Order of two Bloch levels at k = (1/2, 0, −1/2) in a monoclinic lattice with space group P2

A particle in the infinite continuum has H = −∇² + V, with

V = −0.1 C₁ − 0.1 C₂ − 0.1 C₃ + 0.1 C₄
C₁ = cos y
C₂ = sin y
C₃ = cos x sin y
C₄ = cos z

The coordinates are the phases bᵢ·r of the cell's reciprocal basis, so ∇² = ∂x² + 0.5∂x∂z + 0.75∂y² + 2∂z², with energies in units of ħ²b₁²/2m. Reciprocal vectors G = (h, j, l) have integer entries, and |G|² = h² + 0.5hl + 0.75j² + 2l².

At Bloch vector k = (1/2, 0, −1/2), sector A is even under (x, y, z) → (−x, y, −z). Sector B is odd under (−x, y, −z). Bound their lowest levels, E_A and E_B, and Δ = E_B − E_A.

Bounds are rounded outwards (lower ones down, upper ones up). Percentages, and bounds on Δ for this V, come from the printed numbers.

Term by term V ≥ −(0.1×1 + 0.1×1 + 0.1×1 + 0.1×1) = −0.4, and subdividing the cell proves V ≥ v = −0.324.

Sector A has symmetrized waves of kinetic energy 0.625, 0.875, 1.375, …, of which ten are needed.

function | kinetic energy t | mean square
f₁ = cos(x/2 − z/2) | 0.625 | 1/2
f₂ = cos(x/2 + z/2) | 0.875 | 1/2
f₃ = cos(x/2 − z/2) cos y | 1.375 | 1/4
f₄ = cos(x/2 − z/2) sin y | 1.375 | 1/4
f₅ = cos(x/2 + z/2) cos y | 1.625 | 1/4
f₆ = cos(x/2 + z/2) sin y | 1.625 | 1/4
f₇ = cos(3x/2 − z/2) sin y | 3.125 | 1/4
f₈ = cos(3x/2 + z/2) sin y | 3.875 | 1/4
f₉ = cos(x/2 − 3z/2) | 4.375 | 1/2
f₁₀ = cos(x/2 + 3z/2) | 5.125 | 1/2

C₁f₁ = f₃
C₂f₁ = f₄
C₃f₁ = (1/2) f₆ + (1/2) f₇
C₄f₁ = (1/2) f₂ + (1/2) f₉
Vf₁ = 0.05 f₂ − 0.1 f₃ − 0.1 f₄ − 0.05 f₆ − 0.05 f₇ + 0.05 f₉
C₁f₂ = f₅
C₂f₂ = f₆
C₃f₂ = (1/2) f₄ + (1/2) f₈
C₄f₂ = (1/2) f₁ + (1/2) f₁₀
Vf₂ = 0.05 f₁ − 0.05 f₄ − 0.1 f₅ − 0.1 f₆ − 0.05 f₈ + 0.05 f₁₀

So f₁ has energy θ = 0.625, and squared couplings (after normalization) w₂ = 0.05² = 0.0025, w₃ = 0.1²/2 = 0.005, w₄ = 0.1²/2 = 0.005, w₆ = 0.05²/2 = 0.00125, w₇ = 0.05²/2 = 0.00125 and w₉ = 0.05² = 0.0025. Orthogonal to f₁ and f₂, H ≥ t + v ≥ 1.375 − 0.324 = 1.051. So E = 0.593 is a lower bound if the Schur complement of H − E on f₁ and f₂ is nonnegative. Each other function lowers that by at most the product of its couplings over t + v − E, which leaves 1/2 × [[a, b], [b, c]], with
a = 0.032 − 0.01/0.458 − 0.00125/0.708 − 0.00125/2.208 − 0.0025/3.458 ≥ 0.0071
c = 0.282 − 0.00125/0.458 − 0.01/0.708 − 0.00125/2.958 − 0.0025/4.208 ≥ 0.2641
|b| = |0.05 − 0.0025/0.458 − 0.0025/0.708| ≤ 0.0411
As a > 0 and ac ≥ b², E_A ≥ 0.593. From above, f₁ + u f₂ has energy (0.625 + 0.1 u + 0.875 u²)/(1 + u²), and u = −0.19 gives E_A ≤ 0.616.

Sector B starts at t = 0.625, 0.875, 1.375, …, of which ten are needed.

function | t | mean square
g₁ = sin(x/2 − z/2) | 0.625 | 1/2
g₂ = sin(x/2 + z/2) | 0.875 | 1/2
g₃ = sin(x/2 − z/2) sin y | 1.375 | 1/4
g₄ = sin(x/2 − z/2) cos y | 1.375 | 1/4
g₅ = sin(x/2 + z/2) sin y | 1.625 | 1/4
g₆ = sin(x/2 + z/2) cos y | 1.625 | 1/4
g₇ = sin(3x/2 − z/2) sin y | 3.125 | 1/4
g₈ = sin(3x/2 + z/2) sin y | 3.875 | 1/4
g₉ = sin(x/2 − 3z/2) | 4.375 | 1/2
g₁₀ = sin(x/2 + 3z/2) | 5.125 | 1/2

C₁g₁ = g₄
C₂g₁ = g₃
C₃g₁ = −(1/2) g₅ + (1/2) g₇
C₄g₁ = (1/2) g₂ + (1/2) g₉
Vg₁ = 0.05 g₂ − 0.1 g₃ − 0.1 g₄ + 0.05 g₅ − 0.05 g₇ + 0.05 g₉
C₁g₂ = g₆
C₂g₂ = g₅
C₃g₂ = −(1/2) g₃ + (1/2) g₈
C₄g₂ = (1/2) g₁ + (1/2) g₁₀
Vg₂ = 0.05 g₁ + 0.05 g₃ − 0.1 g₅ − 0.1 g₆ − 0.05 g₈ + 0.05 g₁₀

Here θ = 0.625, and w₂ = 0.05² = 0.0025, w₃ = 0.1²/2 = 0.005, w₄ = 0.1²/2 = 0.005, w₅ = 0.05²/2 = 0.00125, w₇ = 0.05²/2 = 0.00125 and w₉ = 0.05² = 0.0025. Keeping g₁ and g₂, with E = 0.587 below 1.375 − 0.324:
a = 0.038 − 0.01/0.464 − 0.00125/0.714 − 0.00125/2.214 − 0.0025/3.464 ≥ 0.0134
c = 0.288 − 0.00125/0.464 − 0.01/0.714 − 0.00125/2.964 − 0.0025/4.214 ≥ 0.2702
|b| = |0.05 + 0.0025/0.464 + 0.0025/0.714| ≤ 0.0589
As a > 0 and ac ≥ b², E_B ≥ 0.587. From above, g₁ + u g₂ has energy (0.625 + 0.1 u + 0.875 u²)/(1 + u²), and u = −0.19 gives E_B ≤ 0.616.

So far −0.029 ≤ Δ ≤ 0.023, which leaves the order open. Now let P project on a sector's n functions of least kinetic energy, listed above or not. Ritz's upper bound ignores the rest. Schur's lower bound keeps the couplings to them, but lowers V to −0.324 among them. Aronszajn's lowers W = V + 0.324 ≥ 0 to WP(PWP)⁻¹PW, and also bounds the second level, which Temple's inequality needs.

sector | n | Ritz (upper) | Schur | Aronszajn | Temple | (upper − best lower)/splitting | time
A | 1 | 0.625 | 0.520 | 0.529 | −2.977 | 2000% | 4 ms
A | 4 | 0.6040 | 0.6017 | 0.6017 | 0.5864 | 48% | 4 ms
A | 10 | 0.60284 | 0.60206 | 0.60206 | 0.59276 | 16% | 5 ms
A | 22 | 0.60212729 | 0.60212634 | 0.60212634 | 0.60210775 | 0.020% | 6 ms
A | 49 | 0.60212645 | 0.60212639 | 0.60212639 | 0.60212425 | 0.0013% | 10 ms
B | 1 | 0.625 | 0.520 | 0.529 | −2.977 | 2000% | 4 ms
B | 4 | 0.6017 | 0.5957 | 0.5961 | 0.5752 | 117% | 4 ms
B | 10 | 0.59807 | 0.59726 | 0.59726 | 0.58800 | 17% | 5 ms
B | 22 | 0.5973296 | 0.5973262 | 0.5973262 | 0.5972683 | 0.071% | 6 ms
B | 49 | 0.59732650 | 0.59732644 | 0.59732644 | 0.59732434 | 0.0013% | 9 ms

Hence −0.00480001 ≤ Δ ≤ −0.00479989, and B is lower. The table's percentages take the splitting as 0.00479995. Among all the levels at this k (uncertified), E_A is band 2 and E_B is band 1.

First-order perturbation theory gives Δ = 0, missing the splitting. Second order gives 0.625 − 0.0025/0.25 − 0.01/0.75 − 0.00125/1 − 0.00125/2.5 − 0.0025/3.75 ≈ 0.59925 for A, which is provably too low, by about 60% of |Δ|. For B it gives 0.625 − 0.0025/0.25 − 0.01/0.75 − 0.00125/1 − 0.00125/2.5 − 0.0025/3.75 ≈ 0.59925, which is provably too high, by about 40% of |Δ|.

With λV in place of V, second order predicts Δ ≈ 0 at every λ.

λ | certified Δ
−1 | [0.00479, 0.00480]
0.25 | [−0.000083, −0.000082]
0.5 | [−0.000649, −0.000648]
1 | [−0.00481, −0.00479]
2 | [−0.0296, −0.0295]
4 | [−0.126, −0.125]